Bounds on the spin states of a dimer of σ-, π- and δ-bonded ions with seven electrons

The cluster has eight orbitals and seven electrons, with model parameters in eV:
- ion A: orbitals σ, π, π′ and δ at ε = 0, with π, π′ and δ raised by 0.5; U = 2, J = 0.3
- ion B: orbitals σ, π, π′ and δ at ε = −1, with π, π′ and δ raised by 0.5; U = 2, J = 0.3
Each atom has Σ εᵢnᵢ + U Σ nᵢ↑nᵢ↓, plus Kanamori's (U − 5J/2)nᵢnⱼ − 2J Sᵢ·Sⱼ + J(c†ᵢ↑c†ᵢ↓cⱼ↓cⱼ↑ + h.c.) for each pair of its orbitals. The hopping −t Σσ (c†ᵢσ cⱼσ + h.c.) has t = 0.8 for A(σ)–B(σ); t = 0.4 for A(π)–B(π) and A(π′)–B(π′); t = 0.1 for A(δ)–B(δ).

E(S) is this finite model's lowest energy with total spin S, measured from 8.4 eV, the rounded minimum without hopping. Which spin is lowest, and how much of the Hilbert space does a proof need?

Bounds are rounded outwards (lower ones down, upper ones up, after a tiny safety margin that can shift even round values). Unless stated otherwise, differences and percentages come from the printed numbers.

Write n(s) for an atom with n electrons and spin s. The atomic multiplets used below are
- A: 2(1) at 1.6 and 2.1; 3(3/2) at 4.3 and 4.8; 3(1/2) at 4.874, 5.2 and 5.7; 4(2) at 8.1; 4(1) at 9.017, 9.3 and 9.9
- B: 3(3/2) at 1.3 and 1.8; 3(1/2) at 2.2; 4(2) at 4.1; 4(1) at 5.017, 5.3, 5.9 and 6.183; 5(3/2) at 9.3 and 9.8

Sort the states of spin S into classes by the multiplet on each atom. If a state's parts have lengths xₖ, then ⟨H⟩ ≥ Σ fₖxₖ² − 2Σ τₖₗxₖxₗ, where fₖ is class k's atomic energy and τₖₗ, for l < k, is the norm of the hopping between two classes. So this comparison matrix's lowest eigenvalue bounds E(S) from below. H also conserves the parity of the electron count in each of {A(σ), B(σ)}, {A(π), B(π)}, {A(π′), B(π′)} and {A(δ), B(δ)}, so each parity sector can have its own matrix, and E(S) is at least the least of their bounds. Numerically a lowest state lies in (even, even, even, odd) for S = 1/2 and (even, even, odd, even) for S = 7/2. There the matrix has 112 classes for S = 1/2 and two classes for S = 7/2, of which the table lists the main ones.

class | A B | f | τ to earlier rows, S = 1/2 | τ to earlier rows, S = 7/2 | x² at the bound, S = 1/2 | true weight
1 | 3(3/2) 4(2) | 0 | – | – | 0.225 | 0.665
2 | 4(2) 3(3/2) | 1 | 0.0250 to 1 | 0.400 to 1 | 0.034 | 0.003
3 | 3(3/2) 4(1) | 1.2 | 0.458 to 2 | no such state | 0.072 | 0.007
4 | 3(3/2) 4(1) | 1.417 | 0.862 to 2 | no such state | 0.029 | 0.001
5 | 3(1/2) 4(1) | 2.1 | – | no such state | 0.084 | 0.031
6 | 4(1) 3(3/2) | 2.2 | 0.458 to 1, 0.103 to 3, 0.223 to 4, 0.468 to 5 | no such state | 0.046 | 0.035
7 | 3(1/2) 4(1) | 2.317 | 0.890 to 6 | no such state | 0.024 | 0.011
8 | 4(1) 3(3/2) | 2.417 | 0.862 to 1, 0.223 to 3, 0.00237 to 4, 0.629 to 5, 0.0336 to 7 | no such state | 0.047 | 0.077
9 | 3(1/2) 4(1) | 2.657 | 0.615 to 8 | no such state | 0.018 | 0.012
10 | 3(1/2) 4(1) | 2.7 | 0.469 to 6 | no such state | 0.019 | 0.001
11 | 4(1) 3(3/2) | 2.8 | 0.447 to 1, 0.0957 to 3, 0.343 to 5, 0.0703 to 9, 0.236 to 10 | no such state | 0.022 | 0.021
12 | 2(1) 5(3/2) | 1.6 + 9.8 − 8.4 = 3 | 0.632 to 1, 0.135 to 3, 0.485 to 5, 0.853 to 9, 0.333 to 10 | no such state | 0.031 | 0.038
13 | 2(1) 5(3/2) | 2.1 + 9.3 − 8.4 = 3 | 0.894 to 1, 0.231 to 3, 0.0321 to 4, 0.653 to 5, 0.454 to 7, 0.0352 to 9 | no such state | 0.038 | 0.059
14 | 4(1) 3(1/2) | 3.1 | 0.468 to 3, 0.629 to 4, 0.196 to 5, 0.315 to 7, 0.142 to 10 | no such state | 0.030 | 0.001
the rest | … | … | … | … | 0.281 | 0.038

With their entries unrounded, the whole matrices' lowest eigenvalues are at least −1.384 and −0.141. Next, keep all states below a cut in f. Alone they give an upper bound. Keeping their coupling to the rest, whose own block is replaced by floors from its comparison matrix, gives a lower bound. For S = 1/2 the cuts keep 13, 527, 1839 and 2274 of 2352 states. The last row is a verified diagonalization, and the others took 63 s in all.

method | E(1/2) | E(3/2) | E(5/2) | E(7/2)
classes by charge alone | ≥ −2.179 | ≥ −1.818 | ≥ −1.268 | ≥ −0.444
classes by multiplet | ≥ −1.550 | ≥ −1.569 | ≥ −0.918 | ≥ −0.141
classes by multiplet and parity | ≥ −1.384 | ≥ −1.390 | ≥ −0.846 | ≥ −0.141
cut at 1 eV | [−1.384, 0.001] | [−1.390, 0.001] | [−0.846, 0.001] | [−0.141, 0.001]
cut at 3 eV | [−1.305, −0.451] | [−0.974, −0.408] | [−0.581, −0.330] | [−0.141, −0.140]
cut at 6 eV | [−0.929, −0.862] | [−0.772, −0.722] | [−0.581, −0.555] | [−0.141, −0.140]
cut at 10 eV | [−0.915, −0.913] | [−0.767, −0.765] | [−0.581, −0.580] | [−0.141, −0.140]
all states | [−0.9144, −0.9143] | [−0.7661, −0.7660] | [−0.5810, −0.5809] | [−0.1404, −0.1403]

For S = 1/2 the multiplet bound in the sector shown misses the last row's upper end by 0.4697 eV, or 51% of |E(1/2)|, which measures the gain from hopping. Making the true state's couplings between classes all negative accounts for 9% of the unrounded slack; that part is interference around loops of classes. The ground state is a doublet, and the quartet is 148.2 to 148.4 meV higher. Given its upper bound, the rows down to the cut at 6 eV already exclude the other spins shown. Comparing the bounds by multiplet and parity with each other would wrongly favour S = 3/2. Successive intervals from S = 1/2 are in the ratio 1 : 1.25 : 2.97, where a Heisenberg coupling gives 1 : 5/3 : 7/3 and pure double exchange gives equal ones.

With every hopping scaled, the bound by multiplet and parity and a numerical eigenvector give these brackets.

factor | E(1/2) | E(3/2) | E(5/2) | E(7/2) | width/|E(1/2)|
0.25 | [−0.05668, −0.05588] | [−0.0462, −0.0448] | [−0.0314, −0.0299] | [−0.00991, −0.00990] | 1.4%
0.5 | [−0.243, −0.225] | [−0.213, −0.181] | [−0.152, −0.126] | [−0.03852, −0.03851] | 8.0%
1.5 | [−3.363, −2.002] | [−3.153, −1.727] | [−1.884, −1.334] | [−0.30001, −0.29999] | 68%
2 | [−5.514, −3.335] | [−5.024, −2.892] | [−3.008, −2.212] | [−0.67631, −0.67630] | 65%